Which rows of the Q and G conditions a lower bound can do without

Example 1: methylgermane, in 6-31G

Methylgermane (CH₆Ge, SMILES C[GeH3]). Its nuclei are fixed at these points, in Å:
C 0 1.569 0
Ge 0 −0.39 0
H3 1.017 1.954 0
H4 −0.508 1.954 0.88
H5 −0.508 1.954 −0.88
H6 0.695 −0.935 1.204
H7 −1.391 −0.935 0
H8 0.695 −0.935 −1.204
We keep 14 electrons in 33 localized RHF/6-31G orbitals, and freeze 30 core electrons. Filled in Hartree–Fock: 1 = σ(C–Ge), 2 = σ(C–H3), 3 = σ(C–H4), 4 = σ(C–H5), 5 = σ(Ge–H6), 6 = σ(Ge–H7), 7 = σ(Ge–H8). Empty: 8 = σ*(C–Ge), 9 = σ*(C–H3), 10 = σ*(C–H4), 11 = σ*(C–H5), 12 = σ*(Ge–H6), 13 = σ*(Ge–H7), 14 = σ*(Ge–H8). Outer (empty, and beyond the valence shells): 15–18 = s, px, py, pz on C; 19–27 = s, px, py, pz, dxy, dyz, dz², dxz, dx²−y² on Ge; 28 = s on H3; 29 = s on H4; 30 = s on H5; 31 = s on H6; 32 = s on H7; 33 = s on H8.

H is the Hamiltonian in these orbitals, defined by its integrals rounded to doubles, and E₀ is its lowest singlet energy, in this finite basis and not the continuum. Energies are in millihartree, measured from the Hartree–Fock energy, rounded to −2116.34605 hartree. Hartree–Fock means the solution that our iterations reach, which need not be the lowest. Bounds are proved, rounding errors included, and other numbers are only computed. The bounds are rounded outwards, and the windows between them come from the printed numbers, as do percentages. A solve can stop short of its optimum, usually by under 0.1 millihartree, so two solves of the same program can differ slightly.

A lower bound L comes from a semidefinite program that writes H − L as a sum of squares, plus terms that vanish at this electron number and spin. The P, Q and G conditions supply the squares O†O in which O is a sum of terms a_p a_q (P), of terms a†_p a†_q (Q), or of terms a†_p a_q and a constant (G). The dual program minimizes the energy over one- and two-electron density matrices that give the vanishing terms a zero mean and no allowed square a negative one. No real state need have these relaxed density matrices. A square's mean is a quadratic form in its coefficients, so each condition says that this form's matrix has no negative eigenvalue. To write it, we normal-order the terms with respect to Hartree–Fock, and count distinct products of spin-orbital operators as orthonormal.

An upper bound comes from a trial state, for which we try two or more choices of orbitals and starting point, suggested by a rough solve of a larger program that also has squares of cubic operators, and keep the most promising. Apart from the bound, we compute the state's second-order perturbation correction, from a random sample of its terms if there are too many to sum.

A selected-CI trial state of about 500,000 determinants in localized orbitals gives E₀ ≤ −184.6, and second-order perturbation theory would lower its energy by 1.9. P, Q and G give E₀ ≥ −239.1, so the window between the bounds is 54.5 wide.

Each of P, Q and G splits into blocks by the spin of O, with a row for each of its orthonormal two-operator terms. The table describes an optimal certificate. A block's weight is the sum of its squared coefficients, its rank counts the orthogonal squares that weigh over 1 millihartree, and its slack is the mean of its squares in the trial state. A spin multiplet of squares counts once in the rank, and in full in the weight.
block | rows | rank | weight | slack
singlet P | 561 | 350 | 40000 | 6.4
triplet P | 528 | 273 | 78000 | 7.6
singlet Q | 561 | 16 | 1500 | 3.7
triplet Q | 528 | 0 | under 1 | 0.0
singlet G | 1089 | 186 | 39000 | 27.5
triplet G | 1089 | 108 | 25000 | 9.1

We now remove rows from Q and G, to make the program smaller. We sort the orbitals into classes: f = 1–7 (filled); e = 8–14 (empty valence); o = 15–33 (outer). The rows f†o of G are the terms a†_p a_q with p in f and q in o, the rows f†o† of Q are the terms a†_p a†_q, and ∗ is any orbital. Each round tries several removals, solves each roughly to find its loss, and keeps the one that loses least per row. We then solve that one accurately, so its bound can differ a little from what the loss suggests. Before solving, we find the rows' weight in the present certificate, and their deletion cost: the mean that the squares would have at the relaxed density matrices, where they now vanish, if we just deleted those terms.

A round's candidates are all such sets of rows, each within one block, that hold over 3.5% of the rows left in Q and G, counting as one any that would remove the same pairs of orbitals from the same block. With P, Q and G alone, we pass over any candidate that has 30% or more of the weight that Q and G began with. If we have more than eight to choose from, we try the four with the lowest value of (deletion cost + 0.01 × weight + 0.3)/rows^1.5, and four others at random. We leave out of the tables any whose solve doesn't converge. We stop after 11 rounds, or sooner if our losses reach half the window of P, Q and G, or if a round has fewer than four removals to compare.

Round 1, with 3267 rows of Q and G. We try 8 of the 38 candidates.
removal | rows | weight | deletion cost
(a) e†o† from singlet Q | 133 | 1.6 | 1.5
(b) o†∗† from singlet Q | 456 | 8.5 | 4.3
(c) f†∗† from triplet Q | 203 | 0.0 | 0.00
(d) e†∗† from triplet Q | 203 | 0.0 | 0.00
(e) o†∗† from triplet Q | 437 | 0.0 | 0.00
(f) ∗†∗† from triplet Q | 528 | 0.0 | 0.00
(g) e†o from singlet G | 133 | 3700 | 3.7
(h) ∗†e from singlet G | 231 | 6800 | 124
Losses (here and below, from the unrounded bounds), smallest first: (e) 0.00, (c) 0.00, (d) 0.01, (f) 0.01, (a) 1.9, (b) 3.9, (g) 19.4, (h) 2340.
We remove (e), which leaves E₀ ≥ −239.1, a window of 54.5.

Round 2, with 2830 rows of Q and G. We try 8 of the 31 candidates.
removal | rows | weight | deletion cost
(a) f†o† from singlet Q | 133 | 4.2 | 0.10
(b) e†o† from singlet Q | 133 | 1.6 | 1.5
(c) o†o† from singlet Q | 190 | 2.7 | 2.7
(d) o†∗† from singlet Q | 456 | 8.5 | 4.3
(e) ∗†∗† from singlet Q | 561 | 1500 | 0.00
(f) f†o from triplet G | 133 | 16000 | 9.3
(g) o†e from triplet G | 133 | 100 | 1.6
(h) ∗†e from triplet G | 231 | 2700 | 34.1
Losses, smallest first: (a) 0.19, (g) 0.83, (b) 1.9, (c) 2.7, (d) 3.9, (f) 5.4, (e) 7.4, (h) 24.8.
We remove (a), which leaves E₀ ≥ −239.3, a window of 54.7.

Round 3, with 2697 rows of Q and G. We try 8 of the 29 candidates.
removal | rows | weight | deletion cost
(a) e†o† from singlet Q | 133 | 1.5 | 1.5
(b) e†∗† from singlet Q | 210 | 47 | 21.5
(c) o†o† from singlet Q | 190 | 2.7 | 2.7
(d) o†∗† from singlet Q | 323 | 4.2 | 4.2
(e) ∗†∗† from singlet Q | 428 | 1400 | 0.00
(f) o†∗ from singlet G | 627 | 5400 | 40.0
(g) ∗†e from singlet G | 231 | 6800 | 125
(h) f†o from triplet G | 133 | 16000 | 9.4
Losses, smallest first: (a) 1.8, (c) 2.6, (d) 3.7, (h) 5.6, (b) 7.1, (e) 7.2, (f) 372, (g) 2370.
We remove (d), which leaves E₀ ≥ −243.0, a window of 58.4.

Round 4, with 2374 rows of Q and G. We try 8 of the 26 candidates.
removal | rows | weight | deletion cost
(a) ∗†∗† from triplet Q | 91 | 0.0 | 0.00
(b) e†o from singlet G | 133 | 4100 | 4.3
(c) o†e from singlet G | 133 | 190 | 3.0
(d) o†∗ from singlet G | 627 | 5800 | 42.9
(e) ∗†e from singlet G | 231 | 7100 | 133
(f) o†e from triplet G | 133 | 150 | 2.2
(g) o†o from triplet G | 361 | 2900 | 0.99
(h) o†∗ from triplet G | 627 | 3100 | 12.8
Losses, smallest first: (a) 0.00, (f) 1.2, (g) 1.3, (c) 11.4, (h) 15.1, (b) 19.8, (d) 374, (e) 2380.
We remove (a), which leaves E₀ ≥ −243.0, a window of 58.4.

Round 5, with 2283 rows of Q and G. We try 8 of the 25 candidates.
removal | rows | weight | deletion cost
(a) e†o from singlet G | 133 | 4100 | 4.4
(b) o†e from singlet G | 133 | 190 | 3.1
(c) o†o from singlet G | 361 | 5700 | 6.6
(d) f†o from triplet G | 133 | 16000 | 10.8
(e) o†e from triplet G | 133 | 150 | 2.3
(f) o†o from triplet G | 361 | 2900 | 0.99
(g) o†∗ from triplet G | 627 | 3100 | 12.7
(h) ∗†e from triplet G | 231 | 3400 | 40.6
Losses, smallest first: (e) 1.2, (f) 1.3, (d) 6.3, (b) 11.4, (g) 15.1, (a) 19.8, (h) 32.7, (c) 141.
We remove (f), which leaves E₀ ≥ −244.3, a window of 59.7.

Round 6, with 1922 rows of Q and G. We try 8 of the 26 candidates.
removal | rows | weight | deletion cost
(a) ∗†∗† from singlet Q | 105 | 590 | 0.00
(b) e†o from singlet G | 133 | 4100 | 4.5
(c) o†e from singlet G | 133 | 190 | 3.1
(d) ∗†f from singlet G | 231 | 2900 | 193
(e) ∗†e from singlet G | 231 | 7200 | 136
(f) e†∗ from triplet G | 231 | 3500 | 42.0
(g) o†e from triplet G | 133 | 99 | 1.5
(h) o†∗ from triplet G | 266 | 110 | 12.9
Losses, smallest first: (g) 1.2, (a) 3.3, (c) 11.9, (h) 13.8, (b) 20.4, (f) 35.9, (e) 2420, (d) 3080.
We remove (g), which leaves E₀ ≥ −245.5, a window of 60.9.

Round 7, with 1789 rows of Q and G. We try 8 of the 24 candidates.
removal | rows | weight | deletion cost
(a) f†∗† from singlet Q | 77 | 590 | 9.9
(b) ∗†∗† from singlet Q | 105 | 600 | 0.00
(c) o†f from singlet G | 133 | 36 | 34.9
(d) o†e from singlet G | 133 | 210 | 3.4
(e) o†∗ from singlet G | 627 | 5700 | 44.6
(f) ∗†e from singlet G | 231 | 7300 | 138
(g) e†o from triplet G | 133 | 1500 | 1.3
(h) o†f from triplet G | 133 | 12 | 12.1
Losses, smallest first: (g) 1.8, (a) 3.4, (b) 3.4, (d) 12.3, (h) 12.6, (c) 116, (e) 700, (f) 2500.
We remove (g), which leaves E₀ ≥ −247.3, a window of 62.7.

Round 8, with 1656 rows of Q and G. We try 8 of the 22 candidates.
removal | rows | weight | deletion cost
(a) ∗†∗† from singlet Q | 105 | 630 | 0.00
(b) o†e from singlet G | 133 | 200 | 3.5
(c) o†o from singlet G | 361 | 5600 | 6.7
(d) o†∗ from singlet G | 627 | 5800 | 44.9
(e) ∗†f from singlet G | 231 | 2900 | 197
(f) ∗†e from singlet G | 231 | 7300 | 140
(g) o†f from triplet G | 133 | 12 | 12.0
(h) ∗†e from triplet G | 98 | 3100 | 41.8
Losses, smallest first: (a) 4.0, (b) 12.7, (g) 12.9, (h) 34.0, (c) 351, (d) 739, (f) 2560, (e) 3150.
We remove (a), which leaves E₀ ≥ −251.3, a window of 66.7.

Round 9, with 1551 rows of Q and G. We try 8 of the 19 candidates.
removal | rows | weight | deletion cost
(a) e†∗ from singlet G | 231 | 6700 | 166
(b) o†f from singlet G | 133 | 35 | 34.0
(c) o†e from singlet G | 133 | 200 | 3.3
(d) o†o from singlet G | 361 | 5500 | 6.6
(e) o†∗ from singlet G | 627 | 5700 | 43.9
(f) ∗†f from singlet G | 231 | 3200 | 206
(g) e†∗ from triplet G | 98 | 720 | 48.4
(h) o†f from triplet G | 133 | 12 | 12.0
Losses, smallest first: (c) 12.1, (h) 13.5, (g) 46.8, (b) 113, (d) 350, (e) 738, (a) 2710, (f) 3660.
We remove (c), which leaves E₀ ≥ −263.4, a window of 78.8.

Round 10, with 1418 rows of Q and G. We try 8 of the 18 candidates.
removal | rows | weight | deletion cost
(a) f†o from singlet G | 133 | 19000 | 29.6
(b) o†f from singlet G | 133 | 36 | 35.5
(c) o†o from singlet G | 361 | 7000 | 7.6
(d) o†∗ from singlet G | 494 | 7100 | 43.1
(e) ∗†f from singlet G | 231 | 3200 | 213
(f) f†o from triplet G | 133 | 15000 | 13.6
(g) o†f from triplet G | 133 | 12 | 12.1
(h) ∗†f from triplet G | 231 | 540 | 59.7
Losses, smallest first: (g) 13.6, (f) 20.1, (h) 41.5, (b) 118, (a) 185, (c) 445, (d) 725, (e) 3680.
We remove (g), which leaves E₀ ≥ −277.0, a window of 92.4.

In all, removing 61% of the rows of Q and G has taken the window from 54.5 to 92.4.

Example 2: methyllithium, in 6-31G

The definitions and methods carry over from above, with every symbol now referring to this example.

Methyllithium (CH₃Li, SMILES [Li]C). Its nuclei are fixed at these points, in Å:
Li 0 1.546 0
C 0 −0.37 0
H3 −0.502 −0.806 −0.87
H4 −0.502 −0.806 0.87
H5 1.004 −0.806 0
We keep 8 electrons in 22 localized RHF/6-31G orbitals, and freeze 4 core electrons. Filled in Hartree–Fock: 1 = σ(Li–C), 2 = σ(C–H3), 3 = σ(C–H4), 4 = σ(C–H5). Empty: 5 = sp(Li), 6 = px(Li), 7 = pz(Li), 8 = σ*(Li–C), 9 = σ*(C–H3), 10 = σ*(C–H4), 11 = σ*(C–H5). Outer (empty, and beyond the valence shells): 12–15 = s, px, py, pz on Li; 16–19 = s, px, py, pz on C; 20 = s on H3; 21 = s on H4; 22 = s on H5.

Energies are in millihartree, measured from the Hartree–Fock energy, rounded to −47.00208 hartree.

A selected-CI trial state of about 1 million determinants in natural orbitals gives E₀ ≤ −121.6, and second-order perturbation theory would lower its energy by 0.01. P, Q and G give E₀ ≥ −146.7, so the window between the bounds is 25.1 wide.

The table describes an optimal certificate.
block | rows | rank | weight | slack
singlet P | 253 | 172 | 22000 | 3.5
triplet P | 231 | 140 | 45000 | 3.8
singlet Q | 253 | 4 | 670 | 1.3
triplet Q | 231 | 0 | under 1 | 0.0
singlet G | 484 | 70 | 15000 | 12.2
triplet G | 484 | 48 | 8700 | 4.3

We now remove rows from Q and G, to make the program smaller. We sort the orbitals into classes: f = 1–4 (filled); e = 5–11 (empty valence); o = 12–22 (outer).

Round 1, with 1452 rows of Q and G. We try 8 of the 32 candidates.
removal | rows | weight | deletion cost
(a) o†o† from singlet Q | 66 | 1.3 | 1.3
(b) f†∗† from triplet Q | 78 | 0.0 | 0.00
(c) e†∗† from triplet Q | 126 | 0.0 | 0.00
(d) o†∗† from triplet Q | 176 | 0.0 | 0.00
(e) ∗†∗† from triplet Q | 231 | 0.0 | 0.00
(f) e†∗ from singlet G | 154 | 2500 | 82.8
(g) ∗†e from singlet G | 154 | 4600 | 66.1
(h) f†∗ from triplet G | 88 | 6100 | 21.9
Losses (here and below, from the unrounded bounds), smallest first: (e) 0.00, (b) 0.00, (c) 0.00, (d) 0.00, (a) 1.3, (h) 11.4, (f) 405, (g) 411.
We remove (e), which leaves E₀ ≥ −146.7, a window of 25.1.

Round 2, with 1221 rows of Q and G. We try 8 of the 33 candidates.
removal | rows | weight | deletion cost
(a) f†o† from singlet Q | 44 | 3.2 | 0.08
(b) f†∗† from singlet Q | 82 | 660 | 10.6
(c) e†o† from singlet Q | 77 | 1.0 | 1.0
(d) o†∗† from singlet Q | 187 | 5.6 | 2.4
(e) ∗†∗† from singlet Q | 253 | 670 | 0.00
(f) e†e from singlet G | 49 | 970 | 12.7
(g) e†∗ from singlet G | 154 | 2500 | 82.8
(h) f†∗ from triplet G | 88 | 6100 | 21.9
Losses, smallest first: (a) 0.11, (c) 1.0, (d) 1.9, (b) 3.6, (e) 3.6, (h) 11.4, (f) 58.4, (g) 406.
We remove (a), which leaves E₀ ≥ −146.8, a window of 25.2.

Round 3, with 1177 rows of Q and G. We try 8 of the 31 candidates.
removal | rows | weight | deletion cost
(a) e†o† from singlet Q | 77 | 1.1 | 1.1
(b) e†∗† from singlet Q | 133 | 20 | 9.5
(c) o†o† from singlet Q | 66 | 1.3 | 1.3
(d) o†∗† from singlet Q | 143 | 2.4 | 2.3
(e) ∗†∗† from singlet Q | 209 | 660 | 0.00
(f) o†e from singlet G | 77 | 200 | 2.0
(g) o†e from triplet G | 77 | 130 | 1.3
(h) ∗†f from triplet G | 88 | 420 | 22.6
Losses, smallest first: (g) 0.60, (a) 1.0, (c) 1.2, (d) 1.8, (b) 3.5, (e) 3.5, (f) 5.1, (h) 10.8.
We remove (g), which leaves E₀ ≥ −147.4, a window of 25.8.

Round 4, with 1100 rows of Q and G. We try 8 of the 30 candidates.
removal | rows | weight | deletion cost
(a) e†o† from singlet Q | 77 | 1.1 | 1.1
(b) o†o† from singlet Q | 66 | 1.4 | 1.4
(c) o†∗† from singlet Q | 143 | 2.5 | 2.5
(d) ∗†∗† from singlet Q | 209 | 660 | 0.00
(e) e†e from singlet G | 49 | 960 | 12.6
(f) e†o from singlet G | 77 | 1600 | 3.1
(g) o†∗ from singlet G | 242 | 1500 | 29.3
(h) e†e from triplet G | 49 | 330 | 0.91
Losses, smallest first: (h) 0.64, (a) 1.1, (b) 1.3, (c) 2.0, (d) 3.6, (f) 6.3, (e) 61.8, (g) 113.
We remove (h), which leaves E₀ ≥ −148.0, a window of 26.4.

Round 5, with 1051 rows of Q and G. We try 8 of the 29 candidates.
removal | rows | weight | deletion cost
(a) e†o† from singlet Q | 77 | 1.2 | 1.2
(b) o†o† from singlet Q | 66 | 1.4 | 1.4
(c) o†∗† from singlet Q | 143 | 2.6 | 2.6
(d) ∗†∗† from singlet Q | 209 | 690 | 0.00
(e) e†e from singlet G | 49 | 930 | 12.4
(f) e†∗ from singlet G | 154 | 2600 | 83.6
(g) o†o from singlet G | 121 | 1300 | 2.4
(h) o†∗ from triplet G | 165 | 730 | 6.0
Losses, smallest first: (a) 1.2, (b) 1.4, (c) 2.1, (d) 4.3, (g) 4.8, (h) 5.7, (e) 72.3, (f) 423.
We remove (c), which leaves E₀ ≥ −150.1, a window of 28.5.

Round 6, with 908 rows of Q and G. We try 8 of the 26 candidates.
removal | rows | weight | deletion cost
(a) e†∗† from singlet Q | 56 | 9.6 | 4.1
(b) ∗†∗† from singlet Q | 66 | 220 | 0.00
(c) e†e from singlet G | 49 | 1000 | 13.3
(d) o†e from singlet G | 77 | 240 | 2.5
(e) o†o from triplet G | 121 | 790 | 0.62
(f) o†∗ from triplet G | 165 | 800 | 7.1
(g) ∗†f from triplet G | 88 | 280 | 30.0
(h) ∗†o from triplet G | 242 | 6300 | 7.7
Losses, smallest first: (e) 0.52, (a) 2.1, (b) 2.1, (d) 5.3, (f) 6.7, (h) 7.7, (g) 16.4, (c) 72.8.
We remove (e), which leaves E₀ ≥ −150.6, a window of 29.0.

Round 7, with 787 rows of Q and G. We try 8 of the 30 candidates.
removal | rows | weight | deletion cost
(a) f†e† from singlet Q | 28 | 5.9 | 0.09
(b) ∗†∗† from singlet Q | 66 | 200 | 0.00
(c) e†e from singlet G | 49 | 980 | 13.4
(d) o†e from singlet G | 77 | 250 | 2.6
(e) ∗†f from singlet G | 88 | 1400 | 115
(f) e†o from triplet G | 77 | 360 | 0.33
(g) e†∗ from triplet G | 105 | 380 | 23.4
(h) ∗†f from triplet G | 88 | 150 | 30.6
Losses, smallest first: (a) 0.17, (f) 0.40, (b) 2.3, (d) 5.3, (g) 13.3, (h) 16.4, (c) 72.9, (e) 509.
We remove (f), which leaves E₀ ≥ −151.0, a window of 29.4.

Round 8, with 710 rows of Q and G. We try 8 of the 27 candidates.
removal | rows | weight | deletion cost
(a) f†e† from singlet Q | 28 | 7.4 | 0.11
(b) e†∗† from singlet Q | 56 | 11 | 3.9
(c) ∗†∗† from singlet Q | 66 | 200 | 0.00
(d) e†f from singlet G | 28 | 68 | 67.4
(e) e†∗ from singlet G | 154 | 3000 | 86.3
(f) o†e from singlet G | 77 | 250 | 2.6
(g) f†o from triplet G | 44 | 5200 | 7.7
(h) e†f from triplet G | 28 | 23 | 22.9
Losses, smallest first: (a) 0.21, (b) 2.5, (c) 2.5, (f) 5.4, (g) 6.7, (h) 12.9, (d) 295, (e) 432.
We remove (a), which leaves E₀ ≥ −151.2, a window of 29.6.

Round 9, with 682 rows of Q and G. We try 8 of the 24 candidates.
removal | rows | weight | deletion cost
(a) ∗†∗† from singlet Q | 38 | 170 | 0.00
(b) e†e from singlet G | 49 | 980 | 13.6
(c) e†o from singlet G | 77 | 1900 | 3.9
(d) o†e from singlet G | 77 | 250 | 2.6
(e) o†o from singlet G | 121 | 1300 | 2.7
(f) o†∗ from singlet G | 242 | 1600 | 30.7
(g) f†o from triplet G | 44 | 5300 | 7.8
(h) o†f from triplet G | 44 | 7.2 | 7.0
Losses, smallest first: (a) 2.3, (d) 5.5, (h) 6.1, (e) 6.2, (g) 6.7, (c) 7.9, (b) 87.1, (f) 121.
We remove (e), which leaves E₀ ≥ −157.4, a window of 35.8.

Round 10, with 561 rows of Q and G. We try 8 of the 23 candidates.
removal | rows | weight | deletion cost
(a) ∗†∗† from singlet Q | 38 | 150 | 0.00
(b) e†e from singlet G | 49 | 950 | 16.7
(c) e†o from singlet G | 77 | 1200 | 2.9
(d) o†f from singlet G | 44 | 31 | 30.4
(e) o†e from singlet G | 77 | 350 | 3.2
(f) o†∗ from singlet G | 121 | 380 | 32.6
(g) ∗†o from singlet G | 121 | 6900 | 22.7
(h) o†f from triplet G | 44 | 6.6 | 6.4
Losses, smallest first: (a) 2.3, (h) 4.2, (c) 9.5, (e) 9.6, (b) 89.0, (d) 104, (f) 115, (g) 151.
We remove (a), which leaves E₀ ≥ −159.8, a window of 38.2.

In all, removing 64% of the rows of Q and G has taken the window from 25.1 to 38.2.

Example 3: 1,2-difluoroethane with its C3–H8 bond stretched to 2.70 Å, in 6-31G

The definitions and methods carry over from above, with every symbol now referring to this example.

1,2-difluoroethane (C₂H₄F₂, SMILES FCCF, with its heavy atoms numbered from the left), with its C3–H8 bond stretched from 1.09 to 2.70 Å. Its nuclei are fixed at these points, in Å:
F1 0.045 −0.161 −1.76
C2 0.007 0.526 −0.577
C3 0.067 −0.468 0.579
F4 0.029 0.219 1.762
H5 0.868 1.203 −0.56
H6 −0.925 1.099 −0.557
H7 1 −1.04 0.559
H8 −2.055 −2.137 0.536
We keep 26 electrons in 40 localized RHF/6-31G orbitals, and freeze 8 core electrons. Filled in Hartree–Fock: 1 = s(F1), 2 = p(F1), 3 = p′(F1), 4 = σ(F1–C2), 5 = σ(C2–C3), 6 = σ(C2–H5), 7 = σ(C2–H6), 8 = σ(C3–F4), 9 = σ(C3–H7), 10 = σ(C3–H8), 11 = s(F4), 12 = p(F4), 13 = p′(F4). Empty: 14 = σ*(F1–C2), 15 = σ*(C2–C3), 16 = σ*(C2–H5), 17 = σ*(C2–H6), 18 = σ*(C3–F4), 19 = σ*(C3–H7), 20 = σ*(C3–H8). Outer (empty, and beyond the valence shells): 21–24 = s, px, py, pz on F1; 25–28 = s, px, py, pz on C2; 29–32 = s, px, py, pz on C3; 33–36 = s, px, py, pz on F4; 37 = s on H5; 38 = s on H6; 39 = s on H7; 40 = s on H8.

Energies are in millihartree, measured from the Hartree–Fock energy, rounded to −276.58647 hartree.

A selected-CI trial state of about 500,000 determinants in localized orbitals gives E₀ ≤ −522.7, and second-order perturbation theory would lower its energy by 28.0. P, Q and G give E₀ ≥ −671.2, so the window between the bounds is 148.5 wide.

The table describes an optimal certificate.
block | rows | rank | weight | slack
singlet P | 820 | 342 | 19000 | 11.9
triplet P | 780 | 242 | 44000 | 13.3
singlet Q | 820 | 45 | 4500 | 9.5
triplet Q | 780 | 14 | 1500 | 1.9
singlet G | 1600 | 351 | 59000 | 88.3
triplet G | 1600 | 211 | 24000 | 23.5

We now remove rows from Q and G, to make the program smaller. We sort the orbitals into classes: n = 1–3, 11–13 (filled, on one atom); f = 4–10 (other filled); e = 14–20 (empty valence); o = 21–40 (outer). The rows n†o of G are the terms a†_p a_q with p in n and q in o, the rows n†o† of Q are the terms a†_p a†_q, and ∗ is any orbital.

Round 1, with 4800 rows of Q and G. We try 8 of the 32 candidates.
removal | rows | weight | deletion cost
(a) n†∗† from singlet Q | 225 | 3000 | 15.7
(b) e†∗† from singlet Q | 259 | 200 | 37.5
(c) o†∗† from singlet Q | 610 | 64 | 19.0
(d) o†o† from triplet Q | 190 | 0.2 | 0.23
(e) o†∗† from triplet Q | 590 | 220 | 1.6
(f) ∗†∗† from triplet Q | 780 | 1500 | 0.00
(g) n†∗ from triplet G | 240 | 7000 | 27.8
(h) ∗†o from triplet G | 800 | 18000 | 39.9
Losses (here and below, from the unrounded bounds), smallest first: (d) 0.18, (e) 1.2, (f) 1.6, (c) 16.4, (a) 20.2, (b) 22.1, (g) 34.1, (h) 62.8.
We remove (d), which leaves E₀ ≥ −671.4, a window of 148.7.

Round 2, with 4610 rows of Q and G. We try 8 of the 31 candidates.
removal | rows | weight | deletion cost
(a) f†∗† from singlet Q | 259 | 1900 | 32.8
(b) o†∗† from singlet Q | 610 | 63 | 18.9
(c) ∗†∗† from singlet Q | 820 | 4500 | 0.00
(d) o†∗† from triplet Q | 400 | 210 | 1.3
(e) ∗†∗† from triplet Q | 590 | 1300 | 0.00
(f) ∗†n from singlet G | 240 | 5300 | 262
(g) ∗†f from singlet G | 280 | 4500 | 419
(h) e†∗ from triplet G | 280 | 3600 | 46.6
Losses, smallest first: (d) 1.0, (e) 1.4, (a) 13.3, (b) 16.2, (c) 29.2, (h) 48.9, (g) 4510, (f) 9300.
We remove (e), which leaves E₀ ≥ −672.8, a window of 150.1.

Round 3, with 4020 rows of Q and G. We try 8 of the 26 candidates.
removal | rows | weight | deletion cost
(a) n†∗† from singlet Q | 225 | 3000 | 15.9
(b) o†∗† from singlet Q | 610 | 65 | 19.1
(c) ∗†∗† from singlet Q | 820 | 4600 | 0.00
(d) o†o from singlet G | 400 | 7900 | 58.1
(e) f†∗ from triplet G | 280 | 11000 | 56.3
(f) o†∗ from triplet G | 800 | 3200 | 34.4
(g) ∗†e from triplet G | 280 | 3100 | 41.8
(h) ∗†∗ from triplet G | 1600 | 25000 | 0.00
Losses, smallest first: (b) 16.3, (a) 20.4, (c) 29.8, (g) 45.7, (f) 46.9, (e) 80.4, (h) 145, (d) 12400.
We remove (b), which leaves E₀ ≥ −689.1, a window of 166.4.

Round 4, with 3410 rows of Q and G. We try 8 of the 33 candidates.
removal | rows | weight | deletion cost
(a) ∗†∗† from singlet Q | 210 | 1400 | 0.00
(b) n†o from triplet G | 120 | 8300 | 27.7
(c) f†o from triplet G | 140 | 7100 | 11.1
(d) f†∗ from triplet G | 280 | 11000 | 63.4
(e) e†o from triplet G | 140 | 3700 | 9.1
(f) o†e from triplet G | 140 | 140 | 3.7
(g) o†o from triplet G | 400 | 3800 | 6.5
(h) o†∗ from triplet G | 800 | 4000 | 45.9
Losses, smallest first: (f) 3.2, (e) 11.9, (g) 12.4, (a) 13.5, (c) 13.8, (b) 24.8, (h) 86.1, (d) 89.1.
We remove (f), which leaves E₀ ≥ −692.3, a window of 169.6.

Round 5, with 3270 rows of Q and G. We try 8 of the 34 candidates.
removal | rows | weight | deletion cost
(a) ∗†∗† from singlet Q | 210 | 1400 | 0.00
(b) o†n from singlet G | 120 | 150 | 152
(c) ∗†f from singlet G | 280 | 5300 | 440
(d) o†n from triplet G | 120 | 28 | 27.4
(e) o†f from triplet G | 140 | 12 | 11.2
(f) o†o from triplet G | 400 | 3500 | 5.9
(g) o†∗ from triplet G | 660 | 3500 | 43.4
(h) ∗†f from triplet G | 280 | 1700 | 62.5
Losses, smallest first: (e) 9.6, (f) 13.5, (a) 14.1, (d) 22.3, (h) 78.2, (g) 82.9, (b) 806, (c) 8720.
We remove (f), which leaves E₀ ≥ −705.8, a window of 183.1.

Round 6, with 2870 rows of Q and G. We try 8 of the 34 candidates.
removal | rows | weight | deletion cost
(a) n†∗† from singlet Q | 105 | 680 | 2.1
(b) e†∗† from singlet Q | 119 | 93 | 19.8
(c) ∗†∗† from singlet Q | 210 | 1300 | 0.00
(d) n†∗ from singlet G | 240 | 21000 | 254
(e) o†n from singlet G | 120 | 150 | 154
(f) o†e from singlet G | 140 | 360 | 15.0
(g) o†∗ from singlet G | 800 | 7300 | 281
(h) o†f from triplet G | 140 | 15 | 14.1
Losses, smallest first: (a) 8.9, (b) 10.8, (c) 13.2, (h) 18.6, (f) 75.2, (e) 847, (d) 15300, (g) 28300.
We remove (c), which leaves E₀ ≥ −719.0, a window of 196.3.

Round 7, with 2660 rows of Q and G. We try 8 of the 30 candidates.
removal | rows | weight | deletion cost
(a) n†o from singlet G | 120 | 14000 | 131
(b) n†∗ from singlet G | 240 | 21000 | 258
(c) e†o from singlet G | 140 | 5000 | 20.5
(d) e†∗ from singlet G | 280 | 7900 | 450
(e) o†e from singlet G | 140 | 320 | 14.8
(f) o†o from singlet G | 400 | 6400 | 54.6
(g) o†f from triplet G | 140 | 15 | 14.7
(h) o†∗ from triplet G | 260 | 53 | 51.6
Losses, smallest first: (g) 20.0, (h) 72.0, (e) 74.9, (c) 126, (a) 1250, (d) 10100, (b) 17500, (f) 21100.
We remove (g), which leaves E₀ ≥ −738.9, a window of 216.2.

Round 8, with 2520 rows of Q and G. We try 8 of the 28 candidates.
removal | rows | weight | deletion cost
(a) n†o from singlet G | 120 | 14000 | 133
(b) f†o from singlet G | 140 | 12000 | 47.7
(c) o†e from singlet G | 140 | 390 | 15.6
(d) o†o from singlet G | 400 | 6200 | 53.3
(e) o†∗ from singlet G | 800 | 6800 | 294
(f) ∗†n from triplet G | 240 | 1100 | 52.8
(g) ∗†o from triplet G | 400 | 17000 | 48.6
(h) ∗†∗ from triplet G | 920 | 24000 | 0.00
Losses, smallest first: (c) 72.4, (f) 79.6, (g) 100, (h) 194, (b) 419, (a) 1250, (d) 22600, (e) 30000.
We remove (h), which leaves E₀ ≥ −932.6, a window of 409.9.

In all, removing 67% of the rows of Q and G has taken the window from 148.5 to 409.9.